The ²W terms of i⁵ with Coulomb repulsion on a sphere: a test of Hund's first rule by pair counting

Five electrons occupy the 26 states of one l = 6 shell, without spin–orbit coupling. With n_λ the number of pairs of orbital angular momentum λ,
H = 100 n₀ + 28 n₁ + 29 n₂ + 6 n₃ + 8 n₄ − 6 n₅ − 2 n₆ − 12 n₇ − 6 n₈ − 14 n₉ − 4 n₁₀ − 11 n₁₁ + 22 n₁₂,
scaled and rounded from Coulomb repulsion on a sphere's surface, less its monopole part. Bound E, the lowest of the 18 ²W terms, and compare it with the term that Hund's rules pick.

Bounds are rounded outwards (lower ones down, upper ones up), the certificate's collected terms down, and the distance to Hund's term up. Gaps and percentages come from the printed numbers.

Hund's term ⁶Z occurs once and contains the determinant with m = 6, 5, 4, 3, 2 up. That has n₅ ≈ 0.443, n₇ ≈ 1.36, n₉ = 49/17 and n₁₁ ≈ 5.31, so, from the unrounded numbers, E(⁶Z) ≈ −117.79.

Minimizing ⟨H⟩ over mean n_λ ≥ 0, under conditions that every state obeys, bounds E from below. Of the 10 pairs, spin 1/2 makes Y = n₁ + n₃ + n₅ + n₇ + n₉ + n₁₁ = S(S + 1)/2 + 3·5·3/8 = 6 triplets. L = 17 fixes X = 2 n₁ + 6 n₂ + 12 n₃ + 20 n₄ + 30 n₅ + 42 n₆ + 56 n₇ + 72 n₈ + 90 n₉ + 110 n₁₀ + 132 n₁₁ + 156 n₁₂ at 306 + 5·3·42 = 936. So E ≥ −102.4, at n₈ = 22/19, n₉ = 6 and n₁₀ = 54/19. The squares of the charge and spin multipoles of rank k ≤ 12 can't be negative: G_k = 5 + 2 Σ R_k n_λ ≥ 0 and G′_k = 15 + 2 (Σ_(λ odd) − 3 Σ_(λ even)) R_k n_λ ≥ 0, with the 6j symbol R_k = 13(−1)^λ{6 6 λ; 6 6 k}. With v particles unpaired (the seniority), the quasi-spin Casimir gives n₀ = (5 − v)(23 − v)/52. The levels divide into 1 with v = 3 and 17 with v = 5, so n₀ ≤ 10/13.

Each step imposes the violated condition that raises the bound most. Bounds come from the unrounded minima.
1. G₂ = 5 + (770 n₀ + 715 n₁ + 609 n₂ + 460 n₃ + 280 n₄ + 85 n₅ − 105 n₆ − 266 n₇ − 370 n₈ − 385 n₉ − 275 n₁₀ + 484 n₁₂)/385 is −29/7 there. Imposing G₂ ≥ 0 gives E ≥ −91.2, at n₆ ≈ 0.159, n₇ ≈ 1.83, n₈ ≈ 3.84 and n₁₁ ≈ 4.17.
2. G₅ = 5 − (5236 n₀ + 3366 n₁ + 578 n₂ − 1700 n₃ − 2320 n₄ − 1107 n₅ + 903 n₆ + 1974 n₇ + 930 n₈ − 1375 n₉ − 1749 n₁₀ + 1936 n₁₁ − 484 n₁₂)/2618 is −0.88 there. Imposing G₅ ≥ 0 gives E ≥ −91.0, at n₆ ≈ 0.602, n₇ ≈ 1.28, n₈ ≈ 3.40, n₉ ≈ 0.688 and n₁₁ ≈ 4.04.
Now all 24 hold. For a certificate, subtract the conditions with rounded multipliers, collect terms, and give all 10 pairs the lowest coefficient:
H ≥ H − 4.6 G₂ − 0.3 G₅ + 7.6 (Y − 6) + 0.028 (X − 936)
≥ −96.308 + 91.400 n₀ + 27.498 n₁ + 21.957 n₂ + 8.245 n₃ + 4.948 n₄ + 1.297 n₅ + 0.534 n₆ + 0.572 n₇ + 0.543 n₈ + 0.562 n₉ + 2.165 n₁₀ + 0.517 n₁₁ + 20.529 n₁₂
≥ −96.308 + 10·0.517 ≥ −91.2. The unrounded certificate, which isn't printed, proves the stronger −91.0.

The best ²W vector in 109 determinants, with n_λ ≈ 1×10⁻⁷, 0.0003, 0.0002, 0.14, 0.20, 0.47, 0.65, 0.81, 1.51, 1.21, 1.62, 3.37, 0.01, gives E ≤ −80.6. Its excess of 10.6 over −91.2 comes from the certificate's terms (multiplier times value in the unrounded state), led by 4.6·0.873 for G₂ (38%), 1.648·1.62 for n₁₀ (25%), 7.728·0.139 for n₃ (10%), 0.3·3.33 for G₅ (9%) and 4.431·0.204 for n₄ (9%). The other 9% is rounding and smaller terms. The linear program (5 ms) leaves a gap of 28% of 37.2, that vector's distance to ⁶Z. For O cubic in the fermion operators, O†O + OO† ≥ 0 has no three-body part. These T1 and T2 conditions (0.2 s) raise the bound to −87.0 (gap 17%).
So 30.7 ≤ E − E(⁶Z) ≤ 37.2, with the lower bound from the run with T1 and T2, whose own certificate isn't printed. The ²W terms obey Hund's first rule, as the sum rules already show.

Lower and upper bounds on the lowest term of each of these types, measured from ⁶Z:
term | how many | linear program | + T1, T2 | at most
²R | 34 | 30.2 | 35.0 | 46.3
²T | 32 | 29.4 | 34.0 | 44.1
²U | 26 | 28.6 | 32.9 | 41.7
²V | 23 | 27.7 | 31.8 | 41.9
²W | 18 | 26.7 | 30.7 | 37.2
²X | 15 | 25.7 | 29.6 | 35.3
²Y | 11 | 24.7 | 28.6 | 49.4
²Z | 9 | 25.0 | 28.5 | 49.5
²(L = 21) | 6 | 27.0 | 36.6 | 62.7